TM gap above band 2 of a rectangular photonic crystal of round rods, with plane group p2gg

Light in the plane of an infinite crystal obeys −∇²E = (2πν)² εE, for the field perpendicular to the plane, where ν is 1 over the vacuum wavelength. The cell is spanned by perpendicular vectors of lengths 1 and 1.5. With centres in fractional coordinates, ε = 16 in discs of radius 0.05 centred at (0.2, 0.8), (0.3, 0.3), (0.7, 0.7) and (0.8, 0.2); ε = 16 in discs of radius 0.1 centred at (0, 0) and (1/2, 1/2); and ε = 2 elsewhere. Bound max ν₂(k) and min ν₃(k) over the Brillouin zone.

Bounds, including that on |k|, are rounded outwards (lower ones down, upper ones up). So are the percentages that bound gap/midgap, which come from the printed bounds on ν.

Wave vectors are listed in the reciprocal basis, so exp(2πi G·r) is periodic for integers G = (h, j), and |G|² = h² + (4/9)j². The discs fill f = 4×π×0.05²/1.5 ≈ 0.02094 and 2×π×0.1²/1.5 ≈ 0.04189 of the cell. So ε has mean 2.880 and Fourier coefficients 14 × Σ f F S, where F = 2J₁(x)/x at x = 2π|G| × radius, and S is the mean of exp(−2πi G·r) over the centres. These are the first few, with each entry calculated from unrounded values:

G | G² | x | F | S | coefficient
(0, 1) | 4/9 | 0.21, 0.42 | 0.995, 0.978 | 0, 0 | 0
(1, 0) | 1 | 0.31, 0.63 | 0.988, 0.951 | 0, 0 | 0
(1, 1) | 13/9 | 0.38, 0.76 | 0.982, 0.930 | 0.095, 1 | 0.573
(0, 2) | 16/9 | 0.42, 0.84 | 0.978, 0.915 | −0.809, 1 | 0.304
(1, 2) | 25/9 | 0.52, 1.05 | 0.966, 0.869 | 0.559, 0 | 0.158
(2, 0) | 4 | 0.63, 1.26 | 0.951, 0.815 | −0.809, 1 | 0.252
(0, 3) | 4 | 0.63, 1.26 | 0.951, 0.815 | 0, 0 | 0

Write [g] for a function's matrix in the kept plane waves. Ritz's method, with [ε], gives upper bounds. By Cauchy–Schwarz, multiplication by a positive g is at least the operator that is [1/g]⁻¹ on those waves and 0 on the rest. Apply that to g = c − ε, with a constant c > 16. The omitted waves then decouple and see ε = c. So replacing [ε] by c − [1/g]⁻¹ gives lower bounds, so long as each omitted wave has |k + G|² ≥ cν².

Symmetry and time reversal leave 1/4 of the zone, a quadrilateral with corners Γ = (0, 0), Y = (0, 1/2), X = (1/2, 0) and S = (1/2, 1/2). There |k| ≤ 0.601, so c = (least omitted |G| − 0.601)²/0.52², rounded down, serves up to ν = 0.52. Where a coarse search puts the edges:

waves | next G² | c | ν₂ at (1/4, 0) | ν₃ at S | time
15 | 4 | 7.23 | ≤ 0.359, no lower bound | ≤ 0.394, no lower bound | 6 ms
47 | 97/9 | 26.6 | [0.319, 0.349] | [0.364, 0.392] | 11 ms
133 | 256/9 | 82.8 | [0.3419, 0.3450] | [0.3870, 0.3905] | 46 ms
349 | 676/9 | 240 | [0.34415, 0.34483] | [0.38946, 0.38994] | 0.3 s

With 349 waves, the symmetry points and corners have:

k | vacuum ν² | ν₂ | ν₃
Γ | 0, 4/9 (×2) | [0.338, 0.340] | [0.406, 0.408]
Y | 1/9 (×2), 1 (×2) | [0.193, 0.194] | [0.485, 0.487]
X | 1/4 (×2), 25/36 (×4) | [0.280, 0.282] | [0.456, 0.458]
S | 13/36 (×4) | [0.306, 0.308] | [0.389, 0.390]

The quadratic form is convex in k. So on a triangle, the top Ritz value in the centre's two lowest states is greatest at a corner, and bounds ν₂ from above. Five triangles give ν₂ ≤ 0.3664:

corners | its ν there
Γ, Y, (1/4, 1/4) | 0.3664, 0.2052, 0.3120
Γ, (1/4, 0), (1/4, 1/4) | 0.3501, 0.3575, 0.3200
(1/4, 0), X, (1/4, 1/4) | 0.3535, 0.3274, 0.3462
(1/4, 1/4), Y, S | 0.3131, 0.2018, 0.3419
(1/4, 1/4), X, S | 0.3545, 0.3191, 0.3344

For ν₃, take the lower-bound form, replace it by its tangent in k at the centre, and add a large penalty, of rank two, on its own two lowest states there. The least eigenvalue is then at most ν₃², and concave in k, so it's least at a corner. Five triangles give ν₃ ≥ 0.3511:

corners | its ν there
Γ, Y, (1/4, 1/4) | 0.3725, 0.4721, 0.4224
Γ, X, (1/4, 1/4) | 0.3738, 0.3605, 0.4175
(1/4, 1/4), Y, (1/4, 1/2) | 0.4230, 0.4772, 0.4501
(1/4, 1/4), (1/4, 1/2), S | 0.4265, 0.4469, 0.3523
(1/4, 1/4), X, S | 0.3942, 0.4254, 0.3511

Now bisect the worst cell repeatedly, each half keeping its parent's bound if that is better.

triangles | max ν₂ ≤ | min ν₃ ≥ | gap/midgap ≥ | time
2 + 2 | 0.3936 | 0.2953 | not proved | 0.1 s
5 + 5 | 0.3664 | 0.3511 | not proved | 0.4 s
20 + 20 | 0.3492 | 0.3845 | 9.6% | 2.3 s
80 + 80 | 0.3450 | 0.3894 | 12.0% | 9.4 s

So 0.3450 < ν < 0.3894 has no TM mode. Conversely ν₂ ≥ 0.34415 at (1/4, 0) and ν₃ ≤ 0.38994 at S, which encloses both edges and limits the ratio to 12.5%. Before rounding, the cutoff's uncertainty in those two levels makes up 90% of the enclosures' combined width. Those two Ritz states hold 69% and 21% of their electric energy where ε = 16.

TE modes fill this gap: band 2 runs from below 0.226 at Y to above 0.434 at Γ.

With 147 waves and other sizes:

radius | max ν₂ | min ν₃
0.035, 0.085 | [0.369, 0.375] | [0.404, 0.409]
0.045, 0.095 | [0.349, 0.355] | [0.392, 0.397]
0.055, 0.105 | [0.331, 0.337] | [0.378, 0.384]
0.065, 0.115 | [0.315, 0.320] | [0.363, 0.368]

Raising ε anywhere lowers every frequency, so 0.355 < ν < 0.378 stays free of TM modes even if each radius errs independently by up to 0.005.